Shooting with a truncated series for a Coulomb-plus-quadratic potential in three dimensions

(a) A particle in three dimensions has H = −∇² + V with V = r²/20 − 2/r (ħ²/2m = 1). E₀ is its lowest energy. Enclose E₀ with a few terms of a Taylor series.
(b) As in (a), with V = r²/2 − 2/r.
(c) As in (a), with V = r² − 2/r.

Bounds are rounded outwards (lower ones down, upper ones up). Gaps and percentages come from the rounded numbers as printed.

(a) The ground state has no node, so work among radial states. Here ∇²ψ = ψ″ + 2ψ′/r, with weight r².

Solve (H − E)Pφ = 0 by a series P = Σcₙrⁿ with c₀ = 1, and cut it off, leaving (H − E)Pφ = Rφ. If P > 0 and R ≥ 0, Barta's inequality gives E₀ ≥ E. If R ≤ 0 up to a first zero of P, then Pφ cut off there is a trial state, and E₀ ≤ E.

With E = −9/10 and φ = e^(−3r/2), n(n + 1)cₙ = (3n − 2)cₙ₋₁ − (27/20)cₙ₋₂ + (1/20)cₙ₋₄. So c₁ = 1/2 and c₂ = (2 − 27/20)/6 = 13/120. Stopping there,
  P = 13r²/120 + r/2 + 1 > 0
  R = 13r⁴/2400 + r³/40 − 77r²/800 + r/12 = r(r − 3/2)²(13r/2400 + 1/27) + 91r³/21600 + 77r²/28800 ≥ 0
so E₀ ≥ −9/10 = −0.9.

With E = −4/5 and φ = e^(−r), n(n + 1)cₙ = (2n − 2)cₙ₋₁ − (1/5)cₙ₋₂ + (1/20)cₙ₋₄. So c₁ = 0/2 = 0 and c₂ = (−1/5)/6 = −1/30. Stopping there,
  P(7) = 1 − 49/30 < 0
  −R = r⁴/600 − 17r²/300 + 2r/15 = (1/600)r²(r − 3)² + (1/100)r(r − 43/12)² + 71r/14400 ≥ 0 up to r = 7
so E₀ ≤ −4/5 = −0.8.

So −0.900 ≤ E₀ ≤ −0.800, a gap of 8.3% of the kinetic energy (1.21). Numerically (uncertified) E₀ ≈ −0.8729. On the same scale the lower bound misses it by 2.2%, and the upper by 6.0%.

(b) With E = −2/5 and φ = e^(−2r), n(n + 1)cₙ = (4n − 2)cₙ₋₁ − (18/5)cₙ₋₂ + (1/2)cₙ₋₄. So c₁ = 2/2 = 1 and c₂ = (6 − 18/5)/6 = 2/5. Stopping there,
  P = 2r²/5 + r + 1 > 0
  R = r⁴/5 + r³/2 − 47r²/50 + 2r/5 = r(r − 2/3)²(r/5 + 34031/44400) + (3/14800)r(r − 154/9)² ≥ 0
so E₀ ≥ −2/5 = −0.4.

With E = 0 and φ = e^(−3r/2), n(n + 1)cₙ = (3n − 2)cₙ₋₁ − (9/4)cₙ₋₂ + (1/2)cₙ₋₄. So c₁ = 1/2, c₂ = (2 − 9/4)/6 = −1/24 and c₃ = (−7/24 − 9/8)/12 = −17/144. Stopping there,
  P(3) = 1 + 3/2 − 3/8 − 51/16 < 0
  −R = 17r⁵/288 + r⁴/48 − 33r³/64 + 169r²/288 = (17/288)r³(r − 3/2)² + (19/96)r²(r − 5/3)² + 13r³/1152 + r²/27 ≥ 0 up to r = 3
so E₀ ≤ 0.

With E = −1/10 and φ = e^(−2r), n(n + 1)cₙ = (4n − 2)cₙ₋₁ − (39/10)cₙ₋₂ + (1/2)cₙ₋₄. So c₁ = 2/2 = 1, c₂ = (6 − 39/10)/6 = 7/20, c₃ = (7/2 − 39/10)/12 = −1/30 and c₄ = (−7/15 − 273/200 + 1/2)/20 = −799/12000. Stopping there,
  P(4) = 1 + 4 + 28/5 − 32/15 − 6392/375 < 0
  −R = 799r⁶/24000 + r⁵/60 − 17387r⁴/40000 + 1137r³/2000 = r³(r − 2)²(799r/24000 + 6817/48000) + r⁵/128 + 29r⁴/120000 + r³/2400 ≥ 0 up to r = 4
so E₀ ≤ −1/10 = −0.1.

So −0.40 ≤ E₀ ≤ −0.10, a gap of 15% of the kinetic energy (2.01). Numerically (uncertified) E₀ ≈ −0.176. On the same scale the lower bound misses it by 11%, and the upper bounds 0.00 and −0.10 by 8.8% and 3.8%.

(c) With E = −1/2 and φ = e^(−2r), n(n + 1)cₙ = (4n − 2)cₙ₋₁ − (7/2)cₙ₋₂ + cₙ₋₄. So c₁ = 2/2 = 1 and c₂ = (6 − 7/2)/6 = 5/12. Stopping there,
  P = 5r²/12 + r + 1 > 0
  R = 5r⁴/12 + r³ − 11r²/24 + 2r/3 = r(r − 1/2)²(5r/12 + 17/12) + 41r²/48 + 5r/16 ≥ 0
so E₀ ≥ −1/2 = −0.5.

With E = 0 and φ = e^(−r), n(n + 1)cₙ = (2n − 2)cₙ₋₁ − cₙ₋₂ + cₙ₋₄. So c₁ = 0/2 = 0, c₂ = (−1)/6 = −1/6, c₃ = (−2/3)/12 = −1/18 and c₄ = (−1/3 + 1/6 + 1)/20 = 1/24. Stopping there,
  P = r⁴/24 − r³/18 − r²/6 + 1 = (r − 2)²(r²/24 + r/9 + 1/9) + 5/9 > 0
  R = r⁶/24 − r⁵/18 − 5r⁴/24 + 7r³/18 = r³(r − 2)²(r/24 + 7/72) + r⁵/72 + r⁴/72 ≥ 0
so E₀ ≥ 0.

With E = 1 and φ = e^(−3r/2), n(n + 1)cₙ = (3n − 2)cₙ₋₁ − (13/4)cₙ₋₂ + cₙ₋₄. So c₁ = 1/2, c₂ = (2 − 13/4)/6 = −5/24 and c₃ = (−35/24 − 13/8)/12 = −37/144. Stopping there,
  P(2) = 1 + 1 − 5/6 − 37/18 < 0
  −R = 37r⁵/144 + 5r⁴/24 − 769r³/576 + 257r²/288 = (37/144)r³(r − 1)² + (13/18)r²(r − 917/832)² + 14407r²/958464 ≥ 0 up to r = 2
so E₀ ≤ 1.

With E = 2/3 and φ = e^(−2r), n(n + 1)cₙ = (4n − 2)cₙ₋₁ − (14/3)cₙ₋₂ + cₙ₋₄. So c₁ = 2/2 = 1, c₂ = (6 − 14/3)/6 = 2/9, c₃ = (20/9 − 14/3)/12 = −11/54 and c₄ = (−77/27 − 28/27 + 1)/20 = −13/90. Stopping there,
  P(3) = 1 + 3 + 2 − 11/2 − 117/10 < 0
  −R = 13r⁶/90 + 11r⁵/54 − 121r⁴/135 + 263r³/405 = r³(r − 1)²(13r/90 + 42949/88560) + (5/656)r³(r − 209/45)² ≥ 0 up to r = 3
so E₀ ≤ 2/3 < 0.67.

So 0.00 ≤ E₀ ≤ 0.67, a gap of 27% of the kinetic energy (2.51). Numerically (uncertified) E₀ ≈ 0.359. On the same scale the lower bounds −0.50 and 0.00 miss it by 34% and 14%, and the upper bounds 1.00 and 0.67 by 26% and 12%.